The anatomy of a DQG certificate for triplet NbN, (8e, 9o)

The bond length is set to 1.67 Å. H is the Coulomb Hamiltonian of 8 electrons in the 9 natural orbitals of a ³A₂ CASSCF/def2-TZVP (core potential on Nb) solution, with 6 inner orbitals (4 a₁, 1 b₁, 1 b₂) kept full. This finite model is defined by its integrals in double precision, and its lower bounds say nothing about the continuum.

Orbitals (C2v labels; main atomic weights; outer means beyond the valence shells):
1 (a₁): σ; N 2p 58%, Nb 4d 39%
2 (b₁), 3 (b₂): π; N 2p 59%, Nb 4d 40%
4 (a₂): Nb 4dδ
5 (a₁): Nb 5sσ
6 (b₁), 7 (b₂): π*; Nb 4d 56%, N 2p 41%
8 (a₁): σ*; Nb 4d 42%, N 2p 37%, non-valence 10%
9 (a₁): outer σ

The determinant Φ with occupations |222110000⟩ and unpaired spins up lies at −110.7453 hartree. E is H's lowest triplet eigenvalue, in millihartree (mEh) from there, and −E will be called the correlation energy. Which spin and symmetry blocks of the D, Q and G conditions carry the lower bound, and which squares hold its slack?

Energy bounds are rounded outwards (lower ones down, upper ones up). The gaps and percentages that follow come from the printed numbers, except the channels' shares in Φ and Ψ, which are rounded to add up to 100%.

⟨H⟩ is linear in the one- and two-electron density matrices (the moments), so its minimum under conditions that every state obeys is a lower bound, here certified in interval arithmetic. The minimizing moments are called the optimum. With annihilators a, occupations n = a†a and their total N, ⟨B†B⟩ ≥ 0 for any linear combination B of monomials aa (D), a†a† (Q) or a†a (G). For aaa (T1) or a†aa (T2), the three-electron terms cancel in ⟨B†B + BB†⟩ ≥ 0. T2′ is ⟨B†B + CC†⟩ ≥ 0, where C is of type a†aa and B adds single annihilators to it. The moments are averaged over the triplet (Φ's and Ψ's below, too), and obey the sum rules ⟨S²⟩ = 2 and ⟨X(N − 8)⟩ = 0 for X = 1 or a†a. So the 8 electrons form 9 singlet and 19 triplet pairs, and the 10 holes 14 and 31. The singlet operators are P(p,q) = (a_p↑a_q↓ + a_q↑a_p↓)/√2, P(p,p) = a_p↑a_p↓ and C(p,q) = (a†_p↑a_q↑ + a†_p↓a_q↓)/√2, and the triplets are represented by R(p,q) = a_p↑a_q↑ and M(p,q) = a†_p↑a_q↓. Each condition thus splits into a singlet and a triplet channel, which are matrices with a row for each operator.

Full CI (1,904 ³A₂ functions) gives a state Ψ with the leading weights |222110000⟩ 0.892, |211111100⟩ 0.017, |112111010⟩ 0.016, |121110110⟩ 0.016, |202112000⟩ 0.014, |220110200⟩ 0.014 and occupations 1.934, 1.923, 1.923, 1.000, 0.999, 0.076, 0.076, 0.065, 0.003. Ψ proves E ≤ −164.088 and is numerically exact, so a lower bound's gap to that is its own slack. DQG gives E ≥ −180.71 in 0.2 s, a gap of 16.622 mEh, or 10% of the correlation energy.

The multipliers found write H − L = Σ w B†B, with L the bound and w ≥ 0 in mEh, up to the sum rules and the spin average. So in Φ the squares add up to −L = 180.71 mEh. These are the largest, with the leading terms of each normalized B (all such details are uncertified).
block | terms of B that annihilate Φ | its other terms | w | ⟨B†B⟩ in Φ | product
G singlet A₁ | 0.54 C(1,8) + 0.45 C(2,6) + 0.45 C(3,7) + … | 0.27 C(4,4) + 0.20 C(5,5) + 0.20 C(6,2) + 0.20 C(7,3) + 0.18 C(8,1) + … | 1318 | 0.11 | 145
G triplet A₁ | 0.42 M(1,8) + 0.33 M(2,6) + 0.33 M(3,7) + … | −0.08 M(4,4) − 0.07 M(6,2) − 0.07 M(7,3) − 0.06 M(8,1) − 0.04 M(5,5) + … | 437 | 0.017 | 7.43
G triplet A₁ | 0.71 M(9,9) − 0.35 M(2,6) − 0.35 M(3,7) + … | 0.08 M(4,4) + 0.07 M(6,2) + 0.07 M(7,3) + 0.05 M(8,1) + 0.03 M(5,5) + … | 380 | 0.015 | 5.70
D singlet A₁ | 0.90 P(9,9) + 0.30 P(8,8) + 0.17 P(6,6) + … | 0.08 P(1,1) + 0.07 P(2,2) + 0.07 P(3,3) + … | 310 | 0.014 | 4.34
That is 90% of the sum.

In Ψ they add up to the gap, and the bound would be exact if every B annihilated Ψ. These are the largest there.
block | terms of B that annihilate Φ | its other terms | w | ⟨B†B⟩ in Ψ | product
G singlet A₁ | 0.54 C(1,8) + 0.45 C(2,6) + 0.45 C(3,7) + … | 0.27 C(4,4) + 0.20 C(5,5) + 0.20 C(6,2) + 0.20 C(7,3) + 0.18 C(8,1) + … | 1318 | 0.0021 | 2.77
G triplet A₁ | 0.42 M(1,8) + 0.33 M(2,6) + 0.33 M(3,7) + … | −0.08 M(4,4) − 0.07 M(6,2) − 0.07 M(7,3) − 0.06 M(8,1) − 0.04 M(5,5) + … | 437 | 0.0030 | 1.31
G triplet A₁ | 0.71 M(9,9) − 0.35 M(2,6) − 0.35 M(3,7) + … | 0.08 M(4,4) + 0.07 M(6,2) + 0.07 M(7,3) + 0.05 M(8,1) + 0.03 M(5,5) + … | 380 | 0.0021 | 0.798
D triplet A₁ | 0.69 R(1,8) + 0.45 R(2,6) + 0.45 R(3,7) + … | none above 0.01 | 723 | 0.0011 | 0.795
That is 34% of the sum.

Each channel's share of those two sums, over all its squares before rounding, and the bound without it:
channel | rows | in Φ | in Ψ | E ≥ without it | factor on the gap
D singlet | 45 | 5% | 15% | −192.0 | ×1.68
D triplet | 36 | < 1% | 7% | −184.5 | ×1.23
Q singlet | 45 | 2% | 3% | −184.6 | ×1.23
Q triplet | 36 | < 1% | < 1% | −180.71 | ×1.00
G singlet | 81 | 84% | 56% | −1405 | ×74.7
G triplet | 81 | 9% | 19% | −195.2 | ×1.87

Without the G singlet, the optimum violates G, for example on orbitals 2, 3 [π] and 6, 7 [π*]. Take B₁ = a†₆↑a₂↑, B₂ = a†₆↓a₂↓ and B₃ = a†₃↑a₇↑.
rounded mean of | Ψ | optimum
B₁†B₁ = n₂↑(1−n₆↑) = n₂↑ − n₂↑n₆↑ | 0.958 | 0.725
B₂†B₂ = n₂↓(1−n₆↓) = n₂↓ − n₂↓n₆↓ | 0.958 | 0.725
B₃†B₃ = (1−n₃↑)n₇↑ = n₇↑ − n₃↑n₇↑ | 0.035 | 0.265
B₁†B₂ = a†₂↑a₆↑a†₆↓a₂↓ = −a†₂↑a†₆↓a₆↑a₂↓ | 0.015 | 0.004
B₁†B₃ = a†₂↑a₆↑a†₃↑a₇↑ = a†₂↑a†₃↑a₇↑a₆↑ | −0.052 | −0.432
B₂†B₃ = a†₂↓a₆↓a†₃↑a₇↑ = a†₂↓a†₃↑a₇↑a₆↓ | −0.080 | −0.415
For B = B₁ + B₂ + 2B₃, the last column gives ⟨B†B⟩ = 0.725 + 0.725 + 4×0.265 + 2×0.004 − 4×0.432 − 4×0.415 = −0.870, against 1.558 in Ψ.

Without the G triplet, the optimum violates G, for example on orbitals 1 [σ] and 8 [σ*]. Take B₁ = a†₈↑a₈↓ and B₂ = a†₁↑a₁↓.
rounded mean of | Ψ | optimum
B₁†B₁ = (1−n₈↑)n₈↓ = n₈↓ − n₈↑n₈↓ | 0.019 | 0.009
B₂†B₂ = (1−n₁↑)n₁↓ = n₁↓ − n₁↑n₁↓ | 0.019 | 0.007
B₁†B₂ = a†₈↓a₈↑a†₁↑a₁↓ = a†₁↑a†₈↓a₈↑a₁↓ | −0.015 | −0.022
In the last column the cross term's size exceeds the Cauchy–Schwarz limit √(0.009×0.007) = 0.008. For B = B₁ + B₂, ⟨B†B⟩ = 0.009 + 0.007 − 2×0.022 = −0.028, against 0.008 in Ψ.

Without the D singlet, the optimum violates D, for example on orbitals 4 [Nb 4dδ] and 7 [π*]. Take B₁ = a₇↓a₇↑ and B₂ = a₄↓a₄↑.
rounded mean of | Ψ | optimum
B₁†B₁ = n₇↑n₇↓ | 0.018 | 0.018
B₂†B₂ = n₄↑n₄↓ | 0.000 | 0.006
B₁†B₂ = a†₇↑a†₇↓a₄↓a₄↑ | 0.000 | −0.075
In the last column the cross term's size exceeds the Cauchy–Schwarz limit √(0.018×0.006) = 0.010. For B = B₁ + B₂, ⟨B†B⟩ = 0.018 + 0.006 − 2×0.075 = −0.126, against 0.018 in Ψ.

Without the Q singlet, the optimum violates Q, for example on orbitals 1 [σ] and 4 [Nb 4dδ]. Take B₁ = a†₁↑a†₁↓ and B₂ = a†₄↑a†₄↓.
rounded mean of | Ψ | optimum
B₁†B₁ = (1−n₁↑)(1−n₁↓) = 1 − n₁↑ − n₁↓ + n₁↑n₁↓ | 0.014 | 0.013
B₂†B₂ = (1−n₄↑)(1−n₄↓) = 1 − n₄↑ − n₄↓ + n₄↑n₄↓ | 0.000 | 0.000
B₁†B₂ = a₁↓a₁↑a†₄↑a†₄↓ = a†₄↑a†₄↓a₁↓a₁↑ | 0.000 | −0.064
In the last column B₂ has a mean square of about zero, which by Cauchy–Schwarz leaves no room for such a cross term. For B = B₁ + B₂, ⟨B†B⟩ = 0.013 + 0.000 − 2×0.064 = −0.115, against 0.014 in Ψ.

Without the D triplet, the optimum violates D, for example on orbitals 2 [π] and 6 [π*]. For B = a₆↑a₂↑, B†B = n₂↑n₆↑ has the mean 0.003 in Ψ, but −0.004 in that optimum.

Dropping a single symmetry block of G gives these lower bounds, and factors on the gap.
symmetry | rows | singlet | triplet
A₁ | 25 | −1396 (×74.1) | −194.4 (×1.82)
A₂ | 16 | −190.9 (×1.61) | −181.43 (×1.04)
B₁ | 20 | −188.1 (×1.44) | −180.86 (×1.01)
B₂ | 20 | −188.1 (×1.44) | −180.86 (×1.01)

Adding three-index channels to DQG, one at a time:
added | rows | E ≥ | gap closed | seconds
T1 doublet | 240 | −173.50 | 43% | 0.6
T1 quartet | 84 | −180.61 | 0.6% | 0.2
T2′ doublet | 738 | −166.073 | 88% | 2.8
T2′ quartet | 324 | −176.07 | 28% | 0.6
all four | 1386 | −166.073 | 88% | 4.6